20 spin-polarized electrons on Haldane's sphere at 2l = 41 with V₁ repulsion

N = 20 spin-polarized electrons share the 42 orbitals of one Landau level on a sphere, a finite shell with l = 41/2. That is the value 2l = 2 N + 1 of the anti-Pfaffian ν = 1/2 state. With n_m the number of pairs of angular momentum 2l − m (m odd), and Haldane's pseudopotentials V_m as coefficients,
H = n₁.
Bound the ground-state energy E.

Bounds are rounded outwards (lower ones down, upper ones up), and the certificate's constant down. Gaps come from the printed numbers.

The 21 numbers n_m ≥ 0 sum to 190. Spread evenly over the pair states they give 17.87, the mean energy of all 5.1×10¹¹ states. The occupations 011100000011111110000000011111110000001110 of the L_z orbitals give E ≤ 10.85. An unrestricted determinant (0.4 s) gives E ≤ 9.80. Gaps to the best upper bound are given as shares of the 8.07 gained below that mean.

Minimizing ⟨H⟩ over mean n_m, under conditions that every state obeys, bounds E from below. The rank-k density multipole has the square G_k = 20 + 2 Σ R_k(m) n_m ≥ 0, where the 6j symbol in R_k(m) = 42(−1)^m{41/2 41/2 41−m; 41/2 41/2 k} makes it a polynomial in x = (41 − m)(42 − m)/881.5 − 1: R₁ = x, R₂ = (5289 x² + 6 x − 1763)/3520.
The G_k with k ≤ 16 leave the bound at the trivial 0.
Each row gives the bound, and the multipole that its minimum violates most, both from unrounded n_m.
conditions | E ≥ | gap | worst multipole | time
G_k, k ≤ 16 | 0.00 | 121% | G₁₇ = −26 | 30 ms
G_k, k ≤ 20 | 0.25 | 118% | G₂₈ = −17 | 80 ms
G_k, k ≤ 28 | 0.28 | 118% | G₃₁ = −4.2 | 0.1 s
G_k, k ≤ 41 | 0.28 | 118% | all ≥ 0 | 0.2 s

A rounded certificate for the full linear program subtracts
0.2292 G₁ + 0.292 G₂ + 0.2686 G₃ + 0.1873 G₄ + 0.0947 G₅ + 0.0275 G₆ + 0.0117 G₁₂ + 0.0445 G₁₃ + 0.0871 G₁₄ + 0.1164 G₁₅ + 0.1151 G₁₆ + 0.0899 G₁₇ + 0.0485 G₁₈ + 0.0124 G₁₉ + 0.0014 G₂₈ + 0.0012 G₃₁
from H, leaving the constant −32.55000 and pair energies ≥ 0.17260. So E ≥ 190·0.17260 − 32.55000 ≥ 0.24. The best trial state's excess of 9.56 over that sits, by unrounded values, in G₄ (14%), G₃ (14%), G₁₅ (10%), G₅ (10%), G₁₆ (9%) and G₁₄ (8%), with the other 35% in smaller terms. The unrounded certificate, which isn't printed, proves the stronger 0.28.

For cubic O, O†O + OO† has no three-body part, so it constrains the n_m too. Its positivity for O = a†a†a† (T1: 57 blocks up to 7×7, 0.2 s) gives 3.10 (gap 83%). Adding O = a†a†a (T2: 61 blocks up to 21×21, 0.4 s) gives 5.57 (gap 52%). In all, 5.57 ≤ E ≤ 9.80, with the lower bound from the run with T2, whose own certificate isn't printed.

The mean n_m for m ≤ 19 at each optimum, and the structure factor from all the unrounded n_m (uncertified):
m | x | spread evenly | linear program | + T1, T2 | best trial
1 | 0.86 | 17.87 | 0.29 | 5.57 | 9.79
3 | 0.68 | 16.99 | 42.64 | 29.41 | 22.83
5 | 0.51 | 16.11 | 9.19 | 15.70 | 17.10
7 | 0.35 | 15.23 | 0.71 | 9.38 | 11.22
9 | 0.20 | 14.34 | 22.83 | 13.22 | 13.53
11 | 0.06 | 13.46 | 12.19 | 18.07 | 16.75
13 | −0.08 | 12.58 | 23.70 | 15.25 | 15.80
15 | −0.20 | 11.70 | 4.54 | 12.18 | 11.88
17 | −0.32 | 10.81 | 19.32 | 8.87 | 8.53
19 | −0.43 | 9.93 | 0 | 8.38 | 7.83
G_k/20 for k = 1, …, 12, linear program: 0, 0, 0, 0, 0, 0, 1.11, 3.71, 1.23, 2.40, 0.17, 0.
+ T1, T2: 0.0006, 0.04, 0.09, 0.18, 0.30, 0.51, 1.16, 2.13, 1.31, 0.90, 0.67, 0.51.
Best trial: 0.05, 0.14, 0.25, 0.37, 0.48, 0.62, 0.73, 1.84, 0.74, 0.71, 0.66, 0.60.

Adding ⟨H⟩ ≤ 9.8 and extremizing each quantity proves that every ground state has 16.13 ≤ ⟨n₃⟩ ≤ 30.23, 4.33 ≤ ⟨G₈⟩ ≤ 59.64 and G₁ ≤ 20.7. As L(L + 1) = 440.75 G₁, its angular momentum is L ≤ 95, out of a possible 220.